Do 4dσ and 4fσ cross in AlN¹⁹⁺?

An electron in ℝ³ has H = −½Δ − 13/r_A − 7/r_B in atomic units, with A and B fixed R apart. In ξ = (r_A+r_B)/R and η = (r_B−r_A)/R, the level 4dσ has axial angular momentum m = 0, one node in ξ and 2 nodes in η, and 4fσ has m = 0, no node in ξ and 3 nodes in η (the names are those of the united atom). Are their energies E(R) ever equal?

Bounds are rounded outwards (lower ones down, upper ones up). The column "apart by at least" and the percentage come from the printed bounds.

4dσ starts from charge 20's 4d as −25/2 − (65/6)R². 2sσ, 3pσ and 4dσ never cross, so at large R they end at −169/8 (n = 2 on A), −169/18 (n = 3 on A) and −49/8 (n = 2 on B), 4dσ with parabolic numbers n₁ = 1, n₂ = 0. There it is about −49/8 − 13/R + 39/(7R²).
4fσ starts from charge 20's 4f as −25/2 − (65/18)R². 1sσ, 2pσ, 3dσ and 4fσ never cross, so at large R they end at −169/2 (n = 1 on A), −49/2 (n = 1 on B), −169/8 (n = 2 on A) and −169/18 (n = 3 on A), 4fσ with parabolic numbers n₁ = 0, n₂ = 2. There it is about −169/18 − 7/R − 63/(13R²).
These series put 4dσ lower at small R and 4fσ lower at large R.

With E = −2p²/R², 2r_Ar_B(H−E) is the sum of X = −∂(ξ²−1)∂ + p²(ξ²−1) − 20Rξ on ξ > 1 and Y = −∂(1−η²)∂ + p²(1−η²) − 6Rη on |η| < 1. 4dσ pairs X's second eigenvalue α with Y's third β, and 4fσ the lowest with the fourth. As α + β grows with p and vanishes at the level, a level is above a trial energy exactly when its α + β > 0 there. On Laguerre and Legendre series, X and Y are diagonal plus a sum of squares. Dropping the squares beyond a cut gives exact floors under α and β, and zeroing the coefficients beyond it gives ceilings.
At R = 0.5 and p = 1.35, 4dσ has α ≤ −7.4 and β ≤ 7.1, so α + β ≤ −0.3; 4fσ has α ≥ −12.4 and β ≥ 12.9, so α + β ≥ 0.5. So 4dσ < −2(1.35/0.5)² < 4fσ.
At R = 0.9 and p = 2.5, 4dσ has α ≥ −8.8 and β ≥ 9.4, so α + β ≥ 0.6; 4fσ has α ≤ −16.5 and β ≤ 15.5, so α + β ≤ −1. So 4fσ < −2(2.5/0.9)² < 4dσ.
Hence they cross between 0.5 and 0.9. At 0.9, cuts at N Laguerre and L Legendre terms give:
N | L | 4fσ | 4dσ | apart by at least | time
3 | 5 | [−20.5, −16.7] | [−15.1, −14.7] | 1.6 | 7 ms
3 | 7 | [−17.30, −17.22] | [−14.79, −14.74] | 2.43 | 7 ms

Bisecting [0.5, 0.9], with cuts that enclose each level to 1/30 of their difference before rounding:
R | 4dσ | 4fσ | lower | N, L (each the larger of the two levels')
0.7 | [−15.21, −15.20] | [−15.35, −15.34] | 4fσ | 4, 8
0.6 | [−15.30, −15.28] | [−14.43, −14.39] | 4dσ | 4, 7
0.65 | [−15.28, −15.25] | [−14.87, −14.85] | 4dσ | 4, 7
0.68 | [−15.229, −15.227] | [−15.149, −15.148] | 4dσ | 4, 8
0.69 | [−15.216, −15.214] | [−15.249, −15.248] | 4fσ | 4, 8
0.685 | [−15.223, −15.221] | [−15.199, −15.198] | 4dσ | 4, 8
0.688 | [−15.218, −15.217] | [−15.229, −15.228] | 4fσ | 4, 8
0.686 | [−15.221, −15.220] | [−15.209, −15.208] | 4dσ | 4, 8
A crossing lies in [0.686, 0.688], a range of 0.29%. The product RE falls as R grows, by the virial theorem, so the energy there is between 0.688×(−15.218)/0.686 ≥ −15.263 and 0.686×(−15.22)/0.688 ≤ −15.175, using long cuts for 4dσ's floor at 0.688 and its ceiling at 0.686.

There, uncertified, 4dσ has kinetic energy 14.3, ⟨ξ⟩ = 1.83 and ⟨η⟩ = −0.16 in its eigenfunctions of X and Y, and 4fσ has 22.1, 1.66 and −0.08, so the slopes differ by 7.8/0.686 ≈ 11. Both have m = 0, yet the non-crossing rule fails, because α is a further conserved quantity: about −8.05 for 4dσ and −14.0 for 4fσ.

Since RE falls, on a stretch [x, y] the difference 4dσ − 4fσ is at least (y × 4dσ's floor at y − x × 4fσ's ceiling at x)/y:
on [1.24, 1.5], (1.24×18.1 − 1.5×13)/1.5 ≥ 1.96;
on [0.98, 1.24], (0.98×17.7 − 1.24×13.8)/1.24 ≥ 0.188;
on [0.9, 0.98], (0.9×17.2 − 0.98×14.6)/0.98 ≥ 1.19.
That excludes a crossing from 0.9 to 1.5.